An electron in an orthorhombic nanocrystal with 12 facets

In nm, the crystal is cut out by x ≤ 5, z ≤ 7, x + y ≤ 7 and y + z ≤ 8, with their images under all sign changes. Bound the lowest eigenvalue λ of the continuum −∇² with hard walls, and the confinement energy 38.1λ/m meV for an effective mass of m = 0.1 electron masses.

Bounds are rounded outwards (lower ones down, upper ones up). Gaps, percentages and energies in meV come from the printed bounds.

facet | copies | corners | area | distance from (0, 0, 0) | copies×area/distance
x = 5 | 2 | (5, −2, −6), (5, −1, −7), (5, 1, −7), (5, 2, −6), (5, 2, 6), (5, 1, 7), (5, −1, 7), (5, −2, 6) | 54 | 5 | 108/5
z = 7 | 2 | (−5, −1, 7), (5, −1, 7), (5, 1, 7), (−5, 1, 7) | 20 | 7 | 40/7
x + y = 7 | 4 | (5, 2, −6), (0, 7, −1), (0, 7, 1), (5, 2, 6) | 35√2 | 7√2/2 | 40
y + z = 8 | 4 | (−5, 2, 6), (−5, 1, 7), (5, 1, 7), (5, 2, 6), (0, 7, 1) | 35√2 | 4√2 | 35

The volume is 180 + 280/3 + 980/3 + 1120/3 = 2920/3, and a ball of that volume has a lower level (Faber–Krahn), so λ ≥ 0.2611. A trial state that is constant on scaled copies of the surface gives λ ≤ π²Σ(area/distance)/(3×volume) ≈ π²×102.31/(3×973.33), at most 0.3459.

The section at height z or −z has the area S = 90 for 0 ≤ z ≤ 1, 88 + 4z − 2z² for 1 ≤ z ≤ 6 and 160 − 20z for 6 ≤ z ≤ 7. By Faber–Krahn in the plane it costs at least V = (2.4048255…)²π/S, so the lowest level of −f″ + Vf is a lower bound. With each slab's least V, integrate −f″ + Vf = 0.265f downwards from f(7) = 0:

down to z | largest S | V ≥ | −f′/f
6.8 | 24.00 | 0.757 | 5.03
6.4 | 32.00 | 0.567 | 1.73
6 | 40.00 | 0.454 | 1.07
5.6 | 47.68 | 0.381 | 0.783
5.2 | 54.72 | 0.332 | 0.617
4.8 | 61.12 | 0.297 | 0.505
4.4 | 66.88 | 0.271 | 0.422
4 | 72.00 | 0.252 | 0.357
3.6 | 76.48 | 0.237 | 0.302
3.2 | 80.32 | 0.226 | 0.256
2.8 | 83.52 | 0.217 | 0.215
2.4 | 86.08 | 0.211 | 0.178
2 | 88.00 | 0.206 | 0.144
1.6 | 89.28 | 0.203 | 0.112
1.2 | 89.92 | 0.202 | 0.083
0.8 | 90.00 | 0.201 | 0.056
0.4 | 90.00 | 0.201 | 0.029
0 | 90.00 | 0.201 | 0.0037

With no node and f still growing at the middle, λ ≥ 0.265. Among states even under x → −x, y → −y and z → −z, Liu's Crouzeix–Raviart bound (10161 faces) puts the first two levels above 0.276 and 0.698. Given the second, Lehmann–Goerisch turns each Ritz upper bound into a lower one, here with polynomials on 91 tetrahedra:

degree | functions | lower | upper | gap/upper | time
2 | 121 | 0.2887 | 0.2946 | 2.0% | 20 ms
3 | 406 | 0.29103 | 0.29128 | 0.086% | 50 ms
4 | 962 | 0.291123 | 0.291170 | 0.016% | 0.1 s
6 | 3251 | 0.2911438 | 0.2911500 | 0.0021% | 0.8 s

With 0.2911438 ≤ λ ≤ 0.2911500, the energy is 110.925 to 110.929 meV, of which Faber–Krahn proves 90% and the slices 91%. The lowest level that is odd under x → −x lies in [0.63459, 0.63488], by the same method, so it is 130.85 to 130.97 meV higher. The lowest level that is odd under y → −y lies in [0.626789, 0.626885], by the same method, so it is 127.87 to 127.92 meV higher. The lowest level that is odd under z → −z lies in [0.50391, 0.50404], by the same method, so it is 81.061 to 81.114 meV higher.